Two qubits with XX coupling, and two modes with transverse and anisotropic coupling

With Pauli matrices X, Y, Z and untruncated oscillators a and b, in units of a's quantum,
H = 0.25(Z₁ + Z₂) + 0.5X₁X₂ + a†a + 1.5b†b + 0.4(X₁ − X₂)(a + a†) + [(0.4(X₁ + X₂) + 0.2i(Y₁ + Y₂))b† + h.c.].
Bound the ground energy E from below, by sums of squares and by constraints on the ground state's moments.

Bounds are rounded outwards (lower ones down, upper ones up). Gaps and percentages come from the printed numbers, unless stated otherwise.

H is real and commutes with Z₁Z₂(−1)^(a†a + b†b) and the relabelling (2 → 1, 1 → 2, a → −a). A Ritz state with up to 10 quanta gives E ≤ −1.31520763, which is S ≈ 0.608 below the uncoupled level at −0.707. Dropping the squares A†A with A = 0.4(X₁ − X₂) + a and 1.5A†A with A = (4/15)(X₁ + X₂) + (2/15)i(Y₁ + Y₂) + b leaves −44/75 + (107/300)(Z₁ + Z₂) + (91/150)X₁X₂ − (4/75)Y₁Y₂, so E ≥ −1.5585, a gap of 0.40 S.

Any other squares A†A may be dropped too, if what remains acts on the qubits alone. Letting A combine a, a†, b, b† and qubit operators of the same symmetry gives −1.3570, closing 83% of that gap. Further terms in A, the best pair first, with the runners-up in brackets:
Y₁Y₂b and Y₁Y₂b†: −1.3445, 88% closed (in their place, the pair with Z₁Z₂b would reach about −1.3468 and that with Z₁Z₂a −1.3472).
Z₁Z₂a and Z₁Z₂a†: −1.3322, 93% closed (in their place, the pair with Y₁Y₂a would reach about −1.3347 and that with X₁X₂a −1.3426).
(Z₁a − Z₂a) and (Z₁a† − Z₂a†): −1.3249, 96% closed (in their place, the pair with (i(X₁Y₂a − Y₁X₂a)) would reach about −1.3249 and that with (Z₁a + Z₂a) −1.3297).
(i(X₁Y₂a − Y₁X₂a)) and (i(X₁Y₂a† − Y₁X₂a†)): −1.3207, 98% closed (in their place, the pair with (Z₁a + Z₂a) would reach about −1.3227 and that with X₁X₂b −1.3242).
X₁X₂b and X₁X₂b†: −1.3185, 99% closed (in their place, the pair with Z₁Z₂b would reach about −1.3185 and that with (Z₁a + Z₂a) −1.3196).

Pruned and rounded, such a certificate is H = R + Σ Qᵢⱼvᵢ†vⱼ, with Q positive semidefinite and given by its lower triangle:
v = (X₁ − X₂, i(Y₁Z₂ − Z₁Y₂), a, a†, Z₁Z₂a, Z₁Z₂a†),
Q = [0.085; 0.021, 0.085; 0.189, 0.011, 0.488; 0.011, 0.011, 0, 0.012; 0.011, 0.189, −0.011, 0, 0.488; 0.011, 0.011, 0, 0.011, 0, 0.012].
v = (X₁ + X₂, i(Y₁ + Y₂), X₁Z₂ + Z₁X₂, i(Y₁Z₂ + Z₁Y₂), b, b†, Y₁Y₂b, Y₁Y₂b†),
Q = [0.122; −0.112, 0.185; −0.05, 0.088, 0.043; −0.104, 0.112, 0.05, 0.122; 0.158, 0.038, 0.029, −0.042, 0.728; 0.042, −0.062, −0.029, −0.042, 0, 0.022; 0.042, 0.038, 0.029, −0.158, −0.021, 0, 0.728; 0.042, −0.062, −0.029, −0.042, 0, 0.021, 0, 0.022].
Expanding reproduces H's terms with oscillators, here up to adjoints and relabelling:
X₁a: 0.189 + 0.011 + 0.189 + 0.011 = 0.4
X₁b: 0.158 + 0.042 + 0.158 + 0.042 = 0.4
iY₁b: −0.038 − 0.062 − 0.038 − 0.062 = −0.2
a†a: 0.488 + 0.012 + 0.488 + 0.012 = 1
b†b: 0.728 + 0.022 + 0.728 + 0.022 = 1.5
iY₁Z₂a: −0.011 + 0.011 − 0.011 + 0.011 = 0
X₁Z₂b: 0.029 − 0.029 + 0.029 − 0.029 = 0
iY₁Z₂b: 0.042 − 0.042 + 0.042 − 0.042 = 0
Z₁Z₂a†a: −2·0.011 + 2·0.011 = 0
Y₁Y₂b†b: −2·0.021 + 2·0.021 = 0
What remains is R = −1.352 + 0.002(Z₁ + Z₂) + 0.002(Y₁Y₂ − Z₁Z₂), whose lowest eigenvalue gives E ≥ −1.359. This short version closes 82% of the first gap.

Allowing every A that is linear in the oscillators is the same as minimizing ⟨H⟩ over moments of degree 2 with all ⟨A†A⟩ ≥ 0, and gives −1.3163. An eigenstate also has ⟨[H, O]⟩ = 0, which that optimum violates. Of the most violated cases, these four gain most, with shares from unrounded bounds:
[H, X₁b] = −0.4 + 0.2Z₁ − 0.4X₁X₂ − 0.2iX₁Y₂ − 1.5X₁b + 0.5iY₁b − 0.4(Z₁b² − Z₁b†b) has the mean 0.0039. Imposed alone, it closes 3.2% of what is left.
[H, X₁Z₂a] = −0.4Z₂ + 0.4iX₁Y₂ − iY₂a − X₁Z₂a + 0.5iY₁Z₂a + 0.8i(X₁Y₂a² + X₁Y₂a†a − X₁Y₂ab − X₁Y₂b†a) + 0.4(X₁X₂ab − X₁X₂b†a − Z₁Z₂ab + Z₁Z₂b†a) has the mean −0.0071. Imposed alone, it closes 2.4% of what is left.
[H, iY₁a] = −0.4Z₁ + 0.4iY₁X₂ + 0.5X₁a − iY₁a − Z₁X₂a − 0.8(Z₁a² + Z₁a†a + Z₁ab + Z₁b†a) has the mean 0.0079. Imposed alone, it closes 1.3% of what is left.
[H, iY₁Z₂b] = 0.2Z₂ − 0.2iY₁X₂ + 0.4(Y₁Y₂ − Z₁Z₂) + 0.5X₁Z₂b − 1.5iY₁Z₂b − 0.8(Y₁Y₂ab + Y₁Y₂a†b + Z₁Z₂ab + Z₁Z₂a†b − Y₁Y₂b² − Y₁Y₂b†b + Z₁Z₂b² + Z₁Z₂b†b) + 0.4i(Y₁X₂b² − Y₁X₂b†b) has the mean −0.0037. Imposed alone, it closes under 1% of what is left.
A ground state has ⟨O†[H, O]⟩ ≥ 0 as well, since O cannot lower its energy. The cases that limit the fourth moments are
O = a²: ⟨0.8(X₁a†²a − X₂a†²a) + 2a†²a²⟩ ≤ 0.
O = ab: ⟨0.4(X₁a†b†a + X₂a†b†a + X₁a†b†b − X₂a†b†b) + 0.2i(Y₁a†b†a + Y₂a†b†a) + 2.5a†b†ab⟩ ≤ 0.
O = b²: ⟨0.8(X₁b†²b + X₂b†²b) + 0.4i(Y₁b†²b + Y₂b†²b) + 3b†²b²⟩ ≤ 0.

In the table O runs over the products whose commutator fits the degree, and ⟨Oᵢ†[H, Oⱼ]⟩ is a positive matrix.
constraints | moments | lower bound | gap/S | time
degree 2: squares | 38 | −1.3163 | 0.0018 | 20 ms
and [H, O] | 38 | −1.31620 | 0.0016 | 20 ms
and O†[H, O] | 38 | −1.31620 | 0.0016 | 40 ms
degree 4: squares alone | 157 | −1.3163 | 0.0018 | 0.1 s
and O†[H, O] for O = a², ab, b² | 157 | −1.315233 | 4.2e-5 | 0.1 s
and [H, O] | 157 | −1.315224 | 2.7e-5 | 0.1 s
and O†[H, O] | 157 | −1.31520766 | 4.9e-8 | 0.5 s
Squares of degree 4 alone gain nothing, as their quartic terms cannot cancel. The solver's residuals are bounded with the ground state's ‖aᵏψ‖ ≤ 0.8ᵏ and ‖bᵏψ‖ ≤ 0.8ᵏ, which follow from taking those powers for O. Maximizing ⟨H⟩ under the last row's constraints gives E ≤ −1.3130 with no trial state.

With ⟨H⟩ held below the Ritz bound, the sixth row encloses these moments of the equal mixture of ground states:
moment | first row's optimum (uncertified) | proved
⟨Z₁⟩ | −0.441 | [−0.4408, −0.4405]
⟨X₁X₂⟩ | −0.772 | [−0.7707, −0.7704]
⟨X₁a⟩ | −0.623 | [−0.6200, −0.6197]
⟨X₁b⟩ | −0.062 | [−0.0617, −0.0615]
⟨iY₁b⟩ | 0.144 | [0.1428, 0.1430]
⟨a²⟩ | 0.498 | [0.4957, 0.4960]
⟨a†a⟩ | 0.446 | [0.4409, 0.4412]
⟨b†b⟩ | 0.037 | [0.0360, 0.0361]